The 1sσ level of an electron and the charges 3 and −2 at R = 3 bohr

An electron in ℝ³ has H = −½Δ − 3/r_A + 2/r_B in atomic units, with A and B fixed 3 apart. In ξ = (r_A+r_B)/3 and η = (r_B−r_A)/3, 1sσ has axial angular momentum m = 0, no node in ξ and no node in η. We enclose the 1sσ eigenvalue E.

Bounds are rounded outwards (lower ones down, upper ones up). Gaps and percentages come from the printed numbers, unless stated otherwise.

At R = 0 the level is the 1s state of charge 1, at −1/2. At large R, 1sσ becomes A's n = 1 parabolic state with n₁ = 0, n₂ = 0, at −9/2. The multipole series −9/2 + 2/R estimates −3.8333, without proof.

With E = −(2/9)p², 2r_Ar_B(H−E) splits into
X = −∂(ξ²−1)∂ + p²(ξ²−1) − 3ξ on ξ > 1 and Y = −∂(1−η²)∂ + p²(1−η²) − 15η on |η| < 1.
Let α be X's lowest eigenvalue, and β Y's lowest. Both grow with p, and they cancel at the p of 1sσ. So any p and λ with α ≥ λ ≥ −β prove E ≥ −(2/9)p², and the reverse inequalities prove the reverse.

For a lower bound take p = 4.17 and λ = 5.95, and put ν = 3/2p = 50/139 and x = 8.34(ξ−1). Expand in Laguerre functions, f = e^(−x/2) Σ cₖLₖ(x). X is the diagonal 16.68(k+1/2) − ν(ν−1) − 3, plus D†D with D = x d/dx + x/2 + 89/139. D†D is a sum of squares that link neighbouring k. Dropping the squares that reach k ≥ 2 can only lower X − 5.95. It leaves a diagonal tail ≥ 32.9 and this form, exact in the proof and rounded here:
−0.3797c₀² + 16.30c₁² + (−0.6403c₀ + c₁)².
Gaussian elimination, here and below on the exact form, gives the pivots 0.0303 (c₀), 3.76 (c₁). Each negative one counts an eigenvalue under λ, and with no negative pivot, α ≥ 5.95.

On series Σ (2l+1)uₗPₗ(η) of Legendre polynomials, Y + 5.95 has the form Σ [(2l+1)(l²+l−9.05)uₗ² + 15(l+1)(uₗ−uₗ₊₁)² + 17.3889(l+1)(l+2)(uₗ−uₗ₊₂)²/(2l+3)]. Dropping the squares that reach l ≥ 8 leaves a tail ≥ 62.95 and this symmetric 8×8 band matrix:
l | diagonal | to l+1 | to l+2 | pivot
0 | 17.54 | −15 | −11.59 | 17.5
1 | 44.72 | −30 | −20.87 | 31.9
2 | 101.2 | −45 | −29.81 | 43.5
3 | 185.2 | −60 | −38.64 | 55.3
4 | 310.8 | −75 | −47.42 | 76.9
5 | 490.3 | −90 | −56.18 | 167
6 | 670.8 | −105 | – | 442
7 | 865.4 | – | – | 784
With no negative pivot, β ≥ −5.95 and E ≥ −(2/9)(4.17)² ≥ −3.865.

For an upper bound keep every square, but set the coefficients with k ≥ 2 or l ≥ 8 to zero, which can only raise α and β. At p = 4.15, λ = 5.93 and ν = 30/83, X − 5.93 gives
−0.3992c₀² + 16.20c₁² + (−0.6386c₀ + c₁)² + (−1.639c₁)²,
which is about −0.31 at (c₀, c₁) = (18, 1), so α < 5.93. Y + 5.93 gives Σ [(2l+1)(l²+l−9.07)uₗ² + 15(l+1)(uₗ−uₗ₊₁)² + 17.2225(l+1)(l+2)(uₗ−uₗ₊₂)²/(2l+3)], which is about −128 at (u₀, u₁, u₂, u₃, u₄, u₅, u₆, u₇) = (200, 157, 98, 50, 21, 8, 2, 1). So β < −5.93 and E < −3.827.

Keeping N Laguerre and L Legendre terms, and tuning p, gives these bounds on E. The spreads are the distances between the two bounds on α, and on β, at the true p.
N | L | α spread | β spread | lower | upper | gap/(−E) | time
0 | 0 | – | – | −17.8 | none | – | 6 ms
2 | 2 | 0.003 | 15 | −13.8 | −1.8 | 313% | 7 ms
2 | 4 | 0.003 | 4 | −6.39 | −3.52 | 75% | 6 ms
2 | 6 | 0.003 | 0.2 | −3.94 | −3.82 | 3.1% | 8 ms
2 | 8 | 0.003 | 0.003 | −3.8375 | −3.8344 | 0.081% | 6 ms
3 | 10 | 5×10⁻⁵ | 1×10⁻⁵ | −3.834765 | −3.834733 | 0.00083% | 6 ms
4 | 12 | 1×10⁻⁶ | 3×10⁻⁸ | −3.83473682 | −3.83473619 | 1.6×10⁻⁵% | 8 ms
5 | 12 | 4×10⁻⁸ | 3×10⁻⁸ | −3.834736309 | −3.834736270 | 1.0×10⁻⁶% | 7 ms
The first row, with no squares, solves 2p + 1.5/p − 2.25/p² = 18. With long cuts but one whole group of squares omitted, the bound is −8.41 without p²(1−η²) (119% too low), −4.73 without 15(1−η) (23% too low) and −4.04 without D†D (5.4% too low). The estimate −3.8333 was 0.037% too high.

Uncertified, the eigenfunctions of X and Y for 1sσ have ⟨ξ⟩ = 1.113, ⟨ξ²⟩ = 1.251, ⟨η⟩ = 0.891 and ⟨η²⟩ = 0.806. So ⟨1/r_A⟩ = (2/3)(1.113 + 0.891)/(1.251 − 0.806) = 3.00, ⟨1/r_B⟩ = (2/3)(1.113 − 0.891)/(1.251 − 0.806) = 0.333. Their unrounded values give ⟨−½Δ⟩ = 4.50 and, by the virial theorem, dE/dR = −0.22.

Changing B's charge at R = 3, cuts that reach a gap of 0.01% before rounding give:
Z_B | p | N | L | E
0 | 4.5 | 1 | 9 | [−4.5002, −4.4999]
−0.5 | 4.4 | 2 | 9 | [−4.3336, −4.3334]
−1 | 4.3 | 2 | 9 | [−4.1674, −4.1669]
−1.5 | 4.2 | 3 | 9 | [−4.0010, −4.0007]
−2 | 4.2 | 3 | 9 | [−3.8349, −3.8347]